The 3pσ level of FHe¹⁰⁺ at R = 1 bohr

An electron in ℝ³ has H = −½Δ − 9/r_A − 2/r_B in atomic units, with A and B fixed 1 apart. In ξ = r_A+r_B and η = r_B−r_A, 3pσ has axial angular momentum m = 0, one node in ξ and one node in η. We enclose the 3pσ eigenvalue E.

Bounds are rounded outwards (lower ones down, upper ones up). Gaps and percentages come from the printed numbers, unless stated otherwise.

At R = 0 the level is the 3p state of charge 11, at −121/18. 2sσ and 3pσ never cross, so at large R they end at −81/8 (n = 2 on A) and −9/2 (n = 3 on A), 3pσ with parabolic numbers n₁ = 1, n₂ = 1.

With E = −2p², 2r_Ar_B(H−E) splits into
X = −∂(ξ²−1)∂ + p²(ξ²−1) − 11ξ on ξ > 1 and Y = −∂(1−η²)∂ + p²(1−η²) − 7η on |η| < 1.
Let α be X's second eigenvalue, and β Y's second. Both grow with p, and they cancel at the p of 3pσ. So any p and λ with α ≥ λ ≥ −β prove E ≥ −2p², and the reverse inequalities prove the reverse.

For a lower bound take p = 1.77 and λ = −4.5, and put ν = 11/2p = 550/177 and x = 3.54(ξ−1). Expand in Laguerre functions, f = e^(−x/2) Σ cₖLₖ(x). X is the diagonal 7.08(k+1/2) − ν(ν−1) − 11, plus D†D with D = x d/dx + x/2 − 373/177. D†D is a sum of squares that link neighbouring k. Dropping the squares that reach k ≥ 3 can only lower X + 4.5. It leaves a diagonal tail ≥ 11.7 and this form, exact in the proof and rounded here:
−9.508c₀² − 2.428c₁² + 4.652c₂² + (2.107c₀ + c₁)² + (1.107c₁ + 2c₂)².
Gaussian elimination, here and below on the exact form, gives the pivots −5.07 (c₀), 0.674 (c₁), 1.38 (c₂). Each negative one counts an eigenvalue under λ, and with one negative pivot, α ≥ −4.5.

On series Σ (2l+1)uₗPₗ(η) of Legendre polynomials, Y − 4.5 has the form Σ [(2l+1)(l²+l−11.5)uₗ² + 7(l+1)(uₗ−uₗ₊₁)² + 3.1329(l+1)(l+2)(uₗ−uₗ₊₂)²/(2l+3)]. Dropping the squares that reach l ≥ 5 leaves a tail ≥ 18.5 and this symmetric 5×5 band matrix:
l | diagonal | to l+1 | to l+2 | pivot
0 | −2.411 | −7 | −2.089 | −2.41
1 | −3.741 | −14 | −3.759 | 16.6
2 | 14.96 | −21 | −5.371 | 13.0
3 | 56.26 | −28 | – | 15.3
4 | 109.9 | – | – | 16.2
With one negative pivot, β ≥ 4.5 and E ≥ −2(1.77)² ≥ −6.27.

For an upper bound keep every square, but set the coefficients with k ≥ 3 or l ≥ 5 to zero, which can only raise α and β. At p = 1.74, λ = −4.7 and ν = 275/87, X + 4.7 gives
−9.650c₀² − 2.690c₁² + 4.270c₂² + (2.161c₀ + c₁)² + (1.161c₁ + 2c₂)² + (0.1609c₂)²,
with pivots −4.98 (c₀), 0.595 (c₁), −0.769 (c₂), so α < −4.7. Y − 4.7 gives Σ [(2l+1)(l²+l−11.7)uₗ² + 7(l+1)(uₗ−uₗ₊₁)² + 3.0276(l+1)(l+2)(uₗ−uₗ₊₂)²/(2l+3)]:
l | diagonal | to l+1 | to l+2 | pivot
0 | −2.682 | −7 | −2.018 | −2.68
1 | −4.467 | −14 | −3.633 | 13.8
2 | 13.71 | −21 | −5.190 | 9.71
3 | 61.46 | −28 | – | 4.58
4 | 151.1 | – | – | −209
With 2 negative pivots, β < 4.7 and E < −6.05.

Keeping N Laguerre and L Legendre terms, and tuning p, gives these bounds on E. The spreads are the distances between the two bounds on α, and on β, at the true p.
N | L | α spread | β spread | lower | upper | gap/(−E) | time
0 | 0 | – | – | −17.3 | none | – | 6 ms
3 | 3 | 0.001 | 2 | −7.00 | −5.74 | 21% | 8 ms
3 | 5 | 0.001 | 0.2 | −6.199 | −6.115 | 1.4% | 7 ms
3 | 7 | 0.001 | 0.0005 | −6.12208 | −6.12118 | 0.015% | 7 ms
4 | 9 | 2×10⁻⁵ | 3×10⁻⁷ | −6.1214696 | −6.1214597 | 0.00016% | 8 ms
5 | 9 | 8×10⁻⁷ | 3×10⁻⁷ | −6.12146430 | −6.12146372 | 9.5×10⁻⁶% | 9 ms
The first row, with no squares, solves 6p + 5.5/p − 30.25/p² = 16. With long cuts but one whole group of squares omitted, the bound is −12.8 without 7(1−η) (109% too low), −7.65 without p²(1−η²) (25% too low) and −7.25 without D†D (18% too low).

Uncertified, the eigenfunctions of X and Y for 3pσ have ⟨ξ⟩ = 1.863, ⟨ξ²⟩ = 4.165, ⟨η⟩ = 0.146 and ⟨η²⟩ = 0.284. So ⟨1/r_A⟩ = 2(1.863 + 0.146)/(4.165 − 0.284) = 1.04, ⟨1/r_B⟩ = 2(1.863 − 0.146)/(4.165 − 0.284) = 0.885. Their unrounded values give ⟨−½Δ⟩ = 4.96 and, by the virial theorem, dE/dR = 1.2.

Going through the united atom's n = 3 shell, cuts that reach a gap of 0.01% before rounding give:
level | ξ, η nodes | p | N | L | E
3sσ | 2, 0 | 1.7 | 5 | 6 | [−5.4997, −5.4993]
3pσ | 1, 1 | 1.7 | 4 | 7 | [−6.1218, −6.1214]
3pπ | 1, 0 | 1.7 | 4 | 6 | [−5.7123, −5.7120]
3dσ | 0, 2 | 2.0 | 3 | 8 | [−8.2334, −8.2331]
3dπ | 0, 1 | 1.8 | 3 | 7 | [−6.5358, −6.5356]
3dδ | 0, 0 | 1.7 | 3 | 6 | [−5.9882, −5.9881]
This proves 3dσ < 3dπ < 3pσ < 3dδ < 3pπ < 3sσ.